A lower bound worked in full for dimethyl peroxide (CH₃OOCH₃), (4e, 4o)

The model geometry is C2, with these bond lengths in Å: C1–O1, C2–O2 1.40; O1–O2 1.42; C1–H1, C2–H6 1.10; C1–H2, C2–H5 1.09; C1–H3, C2–H4 1.09. Angles: O2–O1–C1 110°, H1–C1–O1 112°, H2–C1–O1 111°, H3–C1–O1 104°. Dihedrals: C2–O2–O1–C1 113°, O2–O1–C1–H1 −63°, H2–C1–O1–O2 60°, H3–C1–O1–O2 179°. H is the Coulomb Hamiltonian of 4 electrons in the 4 natural orbitals of a ¹A CASSCF/cc-pVDZ solution, with 15 inner orbitals (8 a, 7 b) kept full.

Orbitals (C2 labels; main atomic weights):
1 (b): σ(C1–H3, C2–H4); C 2p 45%, H3/H4 1s 43%
2 (a): σ(C1–H3, C2–H4); C 2p 45%, H3/H4 1s 44%
3 (b): σ*(C1–H3, C2–H4); H3/H4 1s 55%, C 2p 29%
4 (a): σ*(C1–H3, C2–H4); H3/H4 1s 52%, C 2p 30%

With E_pq = Σ_σ a†_pσ a_qσ, and leaving out the constant energy of the nuclei and inner orbitals, H = Σ h_pq E_pq + ½ Σ (pq|rs)(E_pq E_rs − δ_qr E_ps). The integrals below, rounded to whole millihartrees (mEh), define this finite model, whose lower bounds say nothing about the continuum. Those not related to them by permutation symmetry are zero.
h₁₁ = −1586, h₂₂ = −1566, h₃₃ = −703, h₄₄ = −690, h₁₃ = −31, h₂₄ = 26
(11|11) = 404, (22|22) = 406, (33|33) = 420, (44|44) = 420, (11|22) = 405, (11|33) = 398, (11|44) = 398, (22|33) = 399, (22|44) = 399, (33|44) = 420
(12|12) = 279, (13|13) = 85, (14|14) = 83, (23|23) = 85, (24|24) = 86, (34|34) = 297
(11|13) = 9, (11|24) = −9, (12|14) = 1, (12|23) = −9, (12|34) = −274, (13|22) = 6, (13|24) = −86, (13|33) = 2, (13|44) = 5, (14|23) = −84, (14|34) = −4, (22|24) = −7, (23|34) = 12, (24|33) = −2, (24|44) = −5

Enclose its lowest singlet energy E by a trial state and a certificate short enough to check.

Energy bounds are rounded outwards (lower ones down, upper ones up), and floors on eigenvalues and the certificate's constant are rounded down. Gaps come from the printed energies.

The determinant Φ with occupations |2200⟩ has E₀ = 2h₁₁ + 2h₂₂ + (11|11) + (22|22) + 4(11|22) − 2(12|12) = −4432. These orthogonal functions have its spin:
E₃₁E₄₂Φ, with squared norm 4 and coupling to Φ 4(13|24) − 2(14|23) = −176
E₃₂²Φ/2, with coupling to Φ (23|23) = 85, lies −2h₂₂ + 2h₃₃ − (22|22) + (33|33) − 4(11|22) + 4(11|33) + 2(12|12) − 2(13|13) = 2100 above it
E₄₁²Φ/2, with coupling to Φ (14|14) = 83
E₄₂²Φ/2, with coupling to Φ (24|24) = 86
E₃₁²Φ/2, with coupling to Φ (13|13) = 85
On Φ and these, H − E₀ has the lower triangle [0; −176, 8420; 85, 716, 2100; 83, 716, 0, 2170; 86, 204, 297, 279, 2130; 85, 204, 279, 297, 0, 2146]. The coefficients 1, 0.03, −0.04, −0.04, −0.03, −0.03 give E ≤ −4432 − 17.408/1.0086 ≤ −4449.25. Full CI, which is numerically exact, gives E ≤ −4463.984, so the correlation energy E₀ − E is 31.984 mEh.

On 4 electrons, H is a sum over pairs of K = (h + h′)/3 + v, where h and h′ act on the pair's two electrons and v is their repulsion. A singlet has on average 3 singlet and 3 triplet pairs. Each costs at least K's lowest eigenvalue for its spin (the D condition). The normalized pair 11 has 2×(−1586)/3 + 404 = −653.3, and 12 has (−1586 − 1566)/3 + 405 ± 279. Here are K's blocks, as rounded lower triangles, each with a floor on its eigenvalues that was proved by exact elimination.
Singlet 11, 13, 22, 24, 33, 44: [−653.3; −1.9, −280.0; 279.0, −12.7, −638.0; 1.4, −358.0, 2.4, −267.0; 85.0, −11.8, 85.0, 17.0, −48.7; 83.0, −5.7, 86.0, 5.2, 297.0, −40.0] ≥ −924.9
Singlet 12, 14, 23, 34: [−366.7; 0.7, −277.7; −13.3, −360.0, −272.3; −170.0, −9.3, 18.7, 252.7] ≥ −635.4
Triplet 12, 14, 23, 34: [−924.7; −1.3, −443.7; −4.7, −188.0, −442.3; −2.0, −1.3, 5.3, −341.3] ≥ −924.8
Triplet 13, 24: [−450.0; −190.0, −439.0] ≥ −634.6
So E ≥ −3×924.9 − 3×924.8 = −5549.1, a gap of 3393% of the correlation energy.

Holes give the Q condition. The full shell has the Fock elements F₁₁ = −1586 + 404 + 2×405 − 279 + 2×398 − 85 + 2×398 − 83 = 773, F₂₂ = −1566 + 406 + 2×405 − 279 + 2×399 − 85 + 2×399 − 86 = 796, F₃₃ = −703 + 420 + 2×398 − 85 + 2×399 − 85 + 2×420 − 297 = 1684, F₄₄ = −690 + 420 + 2×398 − 83 + 2×399 − 86 + 2×420 − 297 = 1698, F₁₃ = 15 and F₂₄ = −21, and the energy tr(h + F) = 406. Its 4 holes have −F for h and the same repulsion, and form 3 singlet and 3 triplet pairs.
Singlet 11, 13, 22, 24, 33, 44: [−111.3; 5.7, −336.0; 279.0, −12.7, −124.7; 1.4, −358.0, 0, −346.3; 85.0, −4.2, 85.0, 17.0, −702.7; 83.0, −5.7, 86.0, 2.8, 297.0, −712.0] ≥ −1004.7
Singlet 12, 14, 23, 34: [161.0; −1.0, −342.7; −8.0, −360.0, −342.7; −170.0, −4.0, 17.0, −410.3] ≥ −703.0
Triplet 12, 14, 23, 34: [−397.0; −3.0, −508.7; −10.0, −188.0, −512.7; −2.0, 4.0, 7.0, −1004.3] ≥ −1004.6
Triplet 13, 24: [−506.0; −190.0, −518.3] ≥ −702.3
So E ≥ 406 − 3×1004.7 − 3×1004.6 = −5621.9, a gap of 3620%.

Subtracting squares first does better. Let γ_pq = ⟨E_pq⟩ and Γ_pq,rs = Σ_στ ⟨a†_pσ a†_qτ a_sτ a_rσ⟩ = Γ_qp,sr = Γ_rs,pq in a real state, so that ⟨H⟩ = Σ h_pq γ_pq + ½ Σ (pr|qs) Γ_pq,rs. ‖B‖² is ⟨B†B⟩ summed over any spin components, P†_pq = a†_p↑a†_q↓ + a†_q↑a†_p↓ (one term if p = q), and σ_pq = a†_p σ a_q with Pauli's matrices.
s₁ = ‖E₁₂ − 0.97E₃₄ + 0.9E₂₁ − 0.9E₄₃‖² = 0.81γ₁₁ + γ₂₂ + 0.81γ₃₃ + 0.9409γ₄₄ + 1.81Γ₁₂,₂₁ + 1.7509Γ₃₄,₄₃ + 1.8Γ₁₁,₂₂ − 3.546Γ₁₃,₂₄ − 3.56Γ₁₄,₂₃ + 1.746Γ₃₃,₄₄
s₂ = ‖σ₂₄ − σ₁₃ + 0.1σ₃₁ − 0.1σ₄₂‖² = 0.03γ₁₁ + 0.03γ₂₂ + 3γ₃₃ + 3γ₄₄ − 2.02Γ₁₃,₁₃ − 1.01Γ₁₃,₃₁ − 2.02Γ₂₄,₂₄ − 1.01Γ₂₄,₄₂ + 0.6Γ₁₁,₃₃ − 0.4Γ₁₂,₃₄ − 0.8Γ₁₂,₄₃ + 4.04Γ₁₄,₂₃ + 2.02Γ₁₄,₃₂ + 0.6Γ₂₂,₄₄
s₃ = ‖σ₂₃ − 0.99σ₁₄ + 0.1σ₄₁ − 0.1σ₃₂‖² = 0.03γ₁₁ + 0.03γ₂₂ + 3γ₃₃ + 2.9403γ₄₄ − 1.9802Γ₁₄,₁₄ − 0.9901Γ₁₄,₄₁ − 2.02Γ₂₃,₂₃ − 1.01Γ₂₃,₃₂ + 0.594Γ₁₁,₄₄ − 0.796Γ₁₂,₃₄ − 0.398Γ₁₂,₄₃ + 4Γ₁₃,₂₄ + 2Γ₁₃,₄₂ + 0.6Γ₂₂,₃₃
s₄ = ‖σ₂₂ + 0.94σ₁₃ − 0.26σ₂₄ + 0.12σ₁₁‖² = 0.0432γ₁₁ + 3γ₂₂ + 2.6508γ₃₃ + 0.2028γ₄₄ + 0.6768γ₁₃ − 1.56γ₂₄ − 0.0432Γ₁₁,₁₁ − 0.24Γ₁₂,₁₂ − 0.48Γ₁₂,₂₁ − 1.7672Γ₁₃,₁₃ − 0.8836Γ₁₃,₃₁ − 3Γ₂₂,₂₂ − 0.1352Γ₂₄,₂₄ − 0.0676Γ₂₄,₄₂ − 0.6768Γ₁₁,₁₃ + 0.0624Γ₁₂,₁₄ − 3.76Γ₁₂,₂₃ − 1.88Γ₁₂,₃₂ + 0.1248Γ₁₂,₄₁ + 0.9776Γ₁₄,₂₃ + 0.4888Γ₁₄,₃₂ + 1.56Γ₂₂,₂₄
s₅ = ‖P†₂₂ − 0.31P†₁₃‖² = 1.1922 − 0.0961γ₁₁ − γ₂₂ − 0.0961γ₃₃ + 0.0961Γ₁₃,₁₃ + 0.0961Γ₁₃,₃₁ + 0.5Γ₂₂,₂₂ − 0.62Γ₁₃,₂₂
s₆ = ‖E₂₁ − 0.92E₁₂ − 0.92E₄₃ + 0.84E₃₄‖² = γ₁₁ + 0.8464γ₂₂ + 0.8464γ₃₃ + 0.7056γ₄₄ + 1.8464Γ₁₂,₂₁ + 1.552Γ₃₄,₄₃ − 1.84Γ₁₁,₂₂ + 3.3728Γ₁₃,₂₄ − 3.3856Γ₁₄,₂₃ − 1.5456Γ₃₃,₄₄
s₇ = ‖E₂₄ − 0.09E₃₁ + 0.06E₄₂‖² = 0.0081γ₁₁ + 0.0036γ₂₂ + γ₄₄ + 0.0081Γ₁₃,₃₁ + 1.0036Γ₂₄,₄₂ − 0.18Γ₁₂,₃₄ − 0.0108Γ₁₄,₃₂ + 0.12Γ₂₂,₄₄

In ⟨H⟩ − 156s₁ − 136.8s₂ − 138.8s₃ − 4s₄ − 29.1s₅ − s₆ − 14.4s₇, these coefficients change:
constant: −1.1922×29.1 ≥ −34.7
γ₁₁: −1586 − 0.81×156 − 0.03×136.8 − 0.03×138.8 − 0.0432×4 + 0.0961×29.1 − 1 − 0.0081×14.4 ≈ −1719.12
γ₂₂: −1566 − 156 − 0.03×136.8 − 0.03×138.8 − 3×4 + 29.1 − 0.8464×1 − 0.0036×14.4 ≈ −1714.07
γ₃₃: −703 − 0.81×156 − 3×136.8 − 3×138.8 − 2.6508×4 + 0.0961×29.1 − 0.8464×1 ≈ −1664.81
γ₄₄: −690 − 0.9409×156 − 3×136.8 − 2.9403×138.8 − 0.2028×4 − 0.7056×1 − 14.4 ≈ −1671.21
γ₁₃: −62 − 0.6768×4 ≈ −64.71
γ₂₄: 52 + 1.56×4 = 58.24
Γ₁₁,₁₁: 202 + 0.0432×4 ≈ 202.17
Γ₁₂,₁₂: 405 + 0.24×4 = 405.96
Γ₁₂,₂₁: 279 − 1.81×156 + 0.48×4 − 1.8464×1 ≈ −3.29
Γ₁₃,₁₃: 398 + 2.02×136.8 + 1.7672×4 − 0.0961×29.1 ≈ 678.61
Γ₁₃,₃₁: 85 + 1.01×136.8 + 0.8836×4 − 0.0961×29.1 − 0.0081×14.4 ≈ 223.79
Γ₁₄,₁₄: 398 + 1.9802×138.8 ≈ 672.85
Γ₁₄,₄₁: 83 + 0.9901×138.8 ≈ 220.43
Γ₂₂,₂₂: 203 + 3×4 − 0.5×29.1 = 200.45
Γ₂₃,₂₃: 399 + 2.02×138.8 ≈ 679.38
Γ₂₃,₃₂: 85 + 1.01×138.8 ≈ 225.19
Γ₂₄,₂₄: 399 + 2.02×136.8 + 0.1352×4 ≈ 675.88
Γ₂₄,₄₂: 86 + 1.01×136.8 + 0.0676×4 − 1.0036×14.4 ≈ 209.99
Γ₃₄,₄₃: 297 − 1.7509×156 − 1.552×1 ≈ 22.31
Γ₁₁,₁₃: 18 + 0.6768×4 ≈ 20.71
Γ₁₁,₂₂: 279 − 1.8×156 + 1.84×1 = 0.04
Γ₁₁,₃₃: 85 − 0.6×136.8 = 2.92
Γ₁₁,₄₄: 83 − 0.594×138.8 ≈ 0.55
Γ₁₂,₁₄: −18 − 0.0624×4 ≈ −18.25
Γ₁₂,₂₃: −18 + 3.76×4 = −2.96
Γ₁₂,₃₂: 12 + 1.88×4 = 19.52
Γ₁₂,₃₄: −172 + 0.4×136.8 + 0.796×138.8 + 0.18×14.4 ≈ −4.2
Γ₁₂,₄₁: 2 − 0.1248×4 ≈ 1.5
Γ₁₂,₄₃: −168 + 0.8×136.8 + 0.398×138.8 ≈ −3.32
Γ₁₃,₂₂: −18 + 0.62×29.1 ≈ 0.04
Γ₁₃,₂₄: −548 + 3.546×156 − 4×138.8 − 3.3728×1 ≈ −553.4
Γ₁₃,₄₂: −168 − 2×138.8 = −445.6
Γ₁₄,₂₃: −548 + 3.56×156 − 4.04×136.8 − 0.9776×4 + 3.3856×1 ≈ −545.84
Γ₁₄,₃₂: −172 − 2.02×136.8 − 0.4888×4 + 0.0108×14.4 ≈ −450.14
Γ₂₂,₂₄: −14 − 1.56×4 = −20.24
Γ₂₂,₃₃: 85 − 0.6×138.8 = 1.72
Γ₂₂,₄₄: 86 − 0.6×136.8 − 0.12×14.4 ≈ 2.19
Γ₃₃,₄₄: 297 − 1.746×156 + 1.5456×1 ≈ 26.17
Sharing each, unrounded, among its equal moments gives new integrals, and a new K.
Singlet 11, 13, 22, 24, 33, 44: [−741.74; −0.61, −225.58; 0.04, 0.03, −741.81; 1.41, −499.50, −0.58, −242.56; 2.92, −12.42, 1.72, 16.97, −689.88; 0.55, −5.66, 2.19, 6.66, 26.17, −694.14] ≥ −741.95
Singlet 12, 14, 23, 34: [−741.72; 1.33, −236.83; −2.50, −497.99, −221.73; −3.76, −9.78, 19.71, −669.70] ≥ −741.94
Triplet 12, 14, 23, 34: [−735.15; −0.17, −677.68; −0.46, −47.85, −672.11; −0.44, −1.78, 4.29, −714.32] ≥ −735.18
Triplet 13, 24: [−673.16; −53.90, −662.54] ≥ −722.02
So E ≥ −34.7 − 3×741.95 − 3×735.18 = −4466.09, a gap of 6.6%, and with the short trial state −4466.09 ≤ E ≤ −4449.25.

What each square buys, with the weights optimized afresh each time:
square | E ≥ with those up to it | E ≥ with all but it
s₁ | −4522.3 | −5515
s₂ | −4514.6 | −4509.2
s₃ | −4477.7 | −4508.8
s₄ | −4475.3 | −4477.6
s₅ | −4467.3 | −4475.3
s₆ | −4466.3 | −4467.3
s₇ | −4466.0 | −4466.3

A semidefinite program over all squares of aa, a†a† and a†a (DQG) certifies −4463.990 (a gap of 0.019%, in 0.06 s). Adding T1 and T2′, the sums of two squares of cubic operators whose three-electron terms cancel, gives −4463.985 (exact but for rounding).